An off-centre donor in a parabolic dot and a magnetic field

The confinement has ω_x = 0.5, ω_y = 0.5 and ω_z = 0.5, and B = 1 lies along z. In effective atomic units and without spin, H = ½(p + A)² + 0.125x² + 0.125y² + 0.125(z − 0.5)² − 1/r, with A = (−½y, ½x, 0). Enclose E, the lowest level with L_z = m = −1, in the 3D continuum.

Bounds, including intermediate ones, are rounded outwards (lower ones down, upper ones up). Gaps and percentages come from the printed numbers.

In this sector H = H₀ − 1/r with H₀ = ½p² + 0.25ρ² + 0.125z² − 0.125z − 0.46875, where ρ² = x² + y². Its transverse frequency is 0.7071. Its spectrum in the sector starts at E₀ = 2·0.7071 + 0.5·0.5 − 0.5 ≈ 1.164.

Dropping the harmonic terms leaves the Coulomb level n = 2, so E ≥ −1/8 − 0.5. By the diamagnetic inequality, 0.35(p + A)² − 1/r ≥ −0.5/0.7. The rest of H is at least 0.6114, so E ≥ −0.1029. The tangent 0.25ρ² ≥ 0.6314 − 0.39875/ρ² turns |m| = 1 into 0.45 and n into 1.45, so dropping the well in z, E ≥ −0.1065. Giving 0.17p² to the attraction puts its level n = 2 at −0.125/0.34. Then H₀ − 0.17p² starts at 1.6642·√0.66 − 0.5 ≥ 0.8520. Together, E ≥ 0.4843. From above, the trial function r e^(−λr) with nℓ = 2p has ⟨H⟩ = 0.5λ² − 0.5λ − 0.46875 + 1.6875/λ², and λ = 1.5 gives E ≤ 0.6563.

To prove E ≥ ε, show that H − ε has no negative eigenvalue. For a share t of the kinetic energy, write H − ε = [t(p² + λ²)/2 − 1/r] + W. The bracket is diagonal in the Sturmians, which are Coulomb functions with the common exponent λ and ⟨1/r⟩ = 1. Its entries are tλn − 1, with n = radial nodes + ℓ + 1, so only the first few are negative. If W ≥ 0, then W ≥ WP(PWP)⁻¹PW for any projector P (Aronszajn), and with P on a few Sturmians that leaves a finite matrix. For one function φ, with w = ⟨s, Wφ⟩ on each Sturmian s, the determinant changes sign, so that one negative eigenvalue is lifted, if ⟨φ, Wφ⟩ + Σw²/(tλn − 1) < 0. Sturmians left out of a table have w = 0.

Take t = 0.2564, λ = 1.8 and ε = 0.519. Then H₀ − 0.1282p² starts at 1.66421·√0.7436 − 0.5 ≥ 0.93508. That is at least ε + tλ²/2 = 0.934368, so W ≥ 0. For the single Sturmian φ with nℓ = 2p,
  Wφ = [2.67696/r − 2.60775 + 0.25ρ² + 0.125z² − 0.125z]φ.
The table has each operator's element between s and φ at λ = 1. By scaling, w is their sum with the weights −2.60775/1.8 = −1.44875, 0.25/1.8³ ≈ 0.0428669, 0.125/1.8³ ≈ 0.0214335 and −0.125/1.8² ≈ −0.0385802, plus 2.67696 for s = φ.
s (nℓ) | overlap | ρ² | z² | z | w | tλn − 1 | w²/(tλn − 1)
2p | 2 | 12 | 3 | 0 | 0.35816 | −0.07696 | −1.6668
3p | −1 | −18 | −9/2 | 0 | 0.58070 | 0.38456 | 0.87688
3d | 0 | 0 | 0 | 3 | −0.11574 | 0.38456 | 0.034834
4p | 0 | 18√10/5 | 9√10/10 | 0 | 0.54901 | 0.84608 | 0.35625
4d | 0 | 0 | 0 | −√6/2 | 0.047251 | 0.84608 | 0.00264
4f | 0 | −8√15/5 | 8√15/5 | 0 | −0.13282 | 0.84608 | 0.020850
5p | 0 | −6√5/5 | −3√5/10 | 0 | −0.12940 | 1.3076 | 0.012805
5f | 0 | 2√30/5 | −2√30/5 | 0 | 0.046958 | 1.3076 | 0.00169
The last column and ⟨φ, Wφ⟩ = 0.35816 add up to −0.0027 < 0. That lifts the bracket's only negative entry, so E ≥ 0.519.

Now P takes all Sturmians with n ≤ N. The upper bound is Rayleigh–Ritz's in the same shells, with its own λ, and both are checked in interval arithmetic.
N | functions | λ | t | lower | upper | gap/binding | seconds, given λ
2 | 1 | 1.7 | 0.275 | 0.519 | 0.66 | 0.22 | 0.02
3 | 3 | 2.3 | 0.182 | 0.5237 | 0.566 | 0.066 | 0.02
4 | 6 | 1.8 | 0.2538 | 0.5263 | 0.541 | 0.023 | 0.02
6 | 15 | 2 | 0.2207 | 0.52760 | 0.52861 | 0.0016 | 0.02
8 | 28 | 2.5 | 0.1593 | 0.52769 | 0.527875 | 2.9e-4 | 0.03
11 | 55 | 3 | 0.1187 | 0.5278148 | 0.52781972 | 7.7e-6 | 0.05
15 | 105 | 4 | 0.071 | 0.527819258 | 0.527819276 | 2.8e-8 | 0.04
With E₀ ≈ 1.1642135624, the binding energy obeys 0.636394286 ≤ E₀ − E ≤ 0.636394305, and relative gaps use its lower end. The earlier lower bounds fall short of the best upper one by 181% (free atom), 99.1% (diamagnetic inequality), 99.7% (tangent), 6.8% (shared kinetic energy) and 1.4% (one-function projection).

Keeping only the lowest angular momenta, at N = 8 and the same λ, with t searched afresh:
max ℓ | its weight in ψ at N = 15 (uncertified) | lower | upper
1 | 0.9655 | 0.5256 | 0.553
2 | 0.0255 | 0.5272 | 0.540
3 | 0.0084 | 0.52769 | 0.5289
4 | 4.6e-4 | 0.52769 | 0.52810
5 | 8.6e-5 | 0.52769 | 0.527895

The best Ritz function's moments (uncertified), with the first trial's in brackets, are ⟨1/r⟩ ≈ 0.684 (0.750), ⟨ρ²⟩ ≈ 2.36 (2.67), ⟨z²⟩ ≈ 0.845 (0.667) and ⟨z⟩ ≈ 0.284 (0).

Other levels, bounded the same way:
sector | level | lower | upper | level − E ≥ | ≤
m = 0 | 1 | −0.11901 | −0.11899 | −0.64683 | −0.64680
m = −2 | 1 | 0.87117 | 0.87118 | 0.34335 | 0.34337
m = −3 | 1 | 1.15135 | 1.15136 | 0.62353 | 0.62355

Varying B:
B | E₀ | binding at least | at most
0.35 | 1.134 | 0.57243 | 0.57249
0.7 | 1.121 | 0.60292 | 0.60299
1 | 1.164 | 0.63639 | 0.63640
1.4 | 1.270 | 0.68378 | 0.68379